14 + 10 unequal charges on the sphere S³ with the Coulomb repulsion 1/r

24 classical particles lie on the unit sphere in ℝ⁴: 14 of kind A with charge q = 1 and 10 of kind B with charge q = 3. A pair at chord distance r has the energy qq′ times 1/r. Enclose the lowest total energy E₀.

Bounds are rounded outwards (lower ones down, upper ones up). Unless stated otherwise, gaps come from the printed bounds.

With t = x·y = 1 − r²/2, two unit charges have f(t) = 1/(2 − 2t)^(1/2). The zonal polynomials of S³ are P₁ = t, P₂ = (4t² − 1)/3, P₃ = 2t³ − t, P₄ = (16t⁴ − 12t² + 1)/5, … By the addition theorem, Σ_ij z_i z_j P_k(t_ij) ≥ 0 for any weights z.

First take z = q. Then any h = Σ c_k P_k ≤ f with c₁, c₂, … ≥ 0 gives E₀ ≥ [1936c₀ − 104h(1)]/2, as Σq = 44 and Σq² = 104. That is the Delsarte–Yudin problem for M = 242/13 ≈ 18.615 equal particles. If their low multipoles vanished, a particle's partners would have Σ t^j = M⟨t^j⟩ − 1, with the uniform average ⟨t^j⟩, that is −1, 3.6538, −1, 1.3269, −1, … The best h of degree m touches f at the nodes t of their Gauss or Radau rule, with weights w, and proves 52 Σ w f. The table uses the unrounded t and w.
m | t (w) | f(t) | lower bound
1 | −0.057 (17.62) | 0.6879 | 630.0
2 | −1 (3.29), 0.160 (14.33) | 0.5000, 0.7714 | 660.1
3 | −0.565 (7.77), 0.345 (9.84) | 0.5652, 0.8736 | 675.55
4 | −1 (0.85), −0.431 (8.11), 0.387 (8.65) | 0.5000, 0.5912, 0.9032 | 677.78

A single h touches f at the same t for all pairs, whatever their charges. Instead give pairs of the kinds a and b their own h_ab = c_ab + Σ G_k[a, b] P_k ≤ f. If the matrices G_k are positive semidefinite, each multipole term T_k = ½ Σ_ij q_i q_j G_k[a_i, a_j] P_k(t_ij) is nonnegative, and E is a constant plus Σ_pairs qq′(f − h_ab) + Σ T_k. A certificate of degree 4, checked in interval arithmetic, is
h_AA = 0.80299 + 0.5397 P₁ + 0.3742 P₂ + 0.235 P₃ + 0.0975 P₄
h_AB = 0.79736 + 0.5002 P₁ + 0.3114 P₂ + 0.1565 P₃ + 0.0479 P₄
h_BB = 0.78709 + 0.4636 P₁ + 0.2592 P₂ + 0.1063 P₃ + 0.0236 P₄
The G_k pass an exact positivity test, with determinants 4.9×10⁻⁶, 2.3×10⁻⁵, 0.00049, 6.6×10⁻⁶. The constant is qq′c_ab for each pair, less ½q² Σ_k G_k[a, a] for each particle:
E₀ ≥ 91 × 0.80299 + 420 × 0.79736 + 405 × 0.78709 − 7 × 1.2464 − 45 × 0.8527 = 679.63844.

Semidefinite programs give the best certificates. The middle columns are the dual optimum's nearest shell with at least 0.05 partners, as t (partners), and are uncertified.
degree | A around A | A around B | B around B | lower bound | seconds
1 | 0.008 (13) | −0.039 (14) | −0.089 (9) | 630.3 | 0.05
2 | 0.26 (11.26) | 0.187 (10.88) | 0.106 (7.58) | 660.6 | 0.07
4 | 0.601 (5.45) | 0.436 (6.25) | 0.263 (5.41) | 679.68 | 0.1
5 | 0.646 (3.88) | 0.453 (6.43) | 0.255 (5.3) | 680.378 | 0.1
6 | 0.64 (3.59) | 0.464 (6.39) | 0.262 (5.05) | 680.600 | 0.2
10 | 0.638 (2.98) | 0.468 (6.81) | 0.275 (4.51) | 680.736 | 0.3
18 | 0.638 (2.98) | 0.468 (6.81) | 0.275 (4.51) | 680.736 | 0.6

The best of 800 numerical descents has its nearest pairs in these ranges (up to four in a row).
pairs | t (partners) | energy of all such pairs
A around A | 0.74 to 0.62 (3), 0.52 to 0.47 (1), 0.4 to 0.36 (0.57), 0.29 to 0.28 (0.71) | 75.1057
A around B | 0.55 to 0.28 (5.5), 0.1 to 0.03 (0.8), −0.04 (0.1), −0.11 to −0.35 (3.3) | 314.1431
B around B | 0.35 to 0.21 (5.2), −0.41 to −0.6 (2.6), −0.66 to −0.68 (1.2) | 291.9305
So 680.736 ≤ E₀ ≤ 681.180. Relative to the correlation energy (the 96.35 saved over random positions), the gap is 3.5% with a single h of degree 4, and with matrices 53% at degree 1, 21% at 2, 1.6% at 4, 0.83% at 5, 0.60% at 6, 0.46% at 10 and 0.46% at 18.

From unrounded values, the last gap comes from f − h on AB pairs (30%), f − h on AA pairs (21%), f − h on BB pairs (12%), T₆ (12%) and other terms, each no larger (25% in all). In the degree-18 certificate, the top eigenvectors of G₁, G₂, …, times the charges, weight a B 2.71, 2.33, 1.81, 1.13, 0.3, −0.72 times as much as an A, against the charge ratio 3.